Bounds at every coupling for a quadratic-plus-sextic potential in four dimensions

A particle in four dimensions has H = −∇² + V with V = 2r² + gr⁶ (ħ²/2m = 1). E₀ is its lowest energy with angular momentum ℓ = 2. Enclose E₀ for every g > 0 between two values of a single function.

Bounds are rounded outwards (lower ones down, upper ones up). Percentage gaps come from the rounded numbers as printed.

Writing ψ = r²Yf(r), with Y a spherical harmonic, makes f a radial function in 8 dimensions, with ∇²f = f″ + 7f′/r and weight r⁷.

With s = √⟨r²⟩, the uncertainty principle puts the kinetic energy at or above 16/s², and ⟨r⁶⟩ ≥ s⁶. So E₀ ≥ ε(g), the minimum of Φ(s) = gs⁶ + 2s² + 16/s². Setting Φ′ = 0 gives
  g = 16/(3s⁸) − 2/(3s⁴) and ε = 4s²/3 + 64/(3s²)
which is the global minimum, as Φ(t) − ε = (t² − s²)²[16/s⁴ + g(t⁴ + 2s²t²)]/t².

The state f = e^(−ar²/2) with a = 4/s² saturates the first inequality, but has ⟨r⁶⟩ = 120/a³ = 15s⁶/8. So ε(g) ≤ E₀ ≤ ε(15g/8), and as g → ∞ the ratio of the bounds tends to (15/8)^(1/4) ≈ 1.17. At g = 1/10, 1 and 10, Φ is least near s = 1.472, 1.189 and 0.9139, and at 15/8 times those couplings near 1.400, 1.110 and 0.8475.

At three couplings, the last bounds on E₀ and their gap as a share of the kinetic energy are
g | lower | upper | numerical (uncertified) | kinetic energy (uncertified) | gap
1/10 | 12.73 | 13.50 | 13.42 | 8.06 | 9.6%
1 | 16.97 | 18.96 | 18.68 | 12.7 | 16%
10 | 26.6 | 30.7 | 30.1 | 21.8 | 19%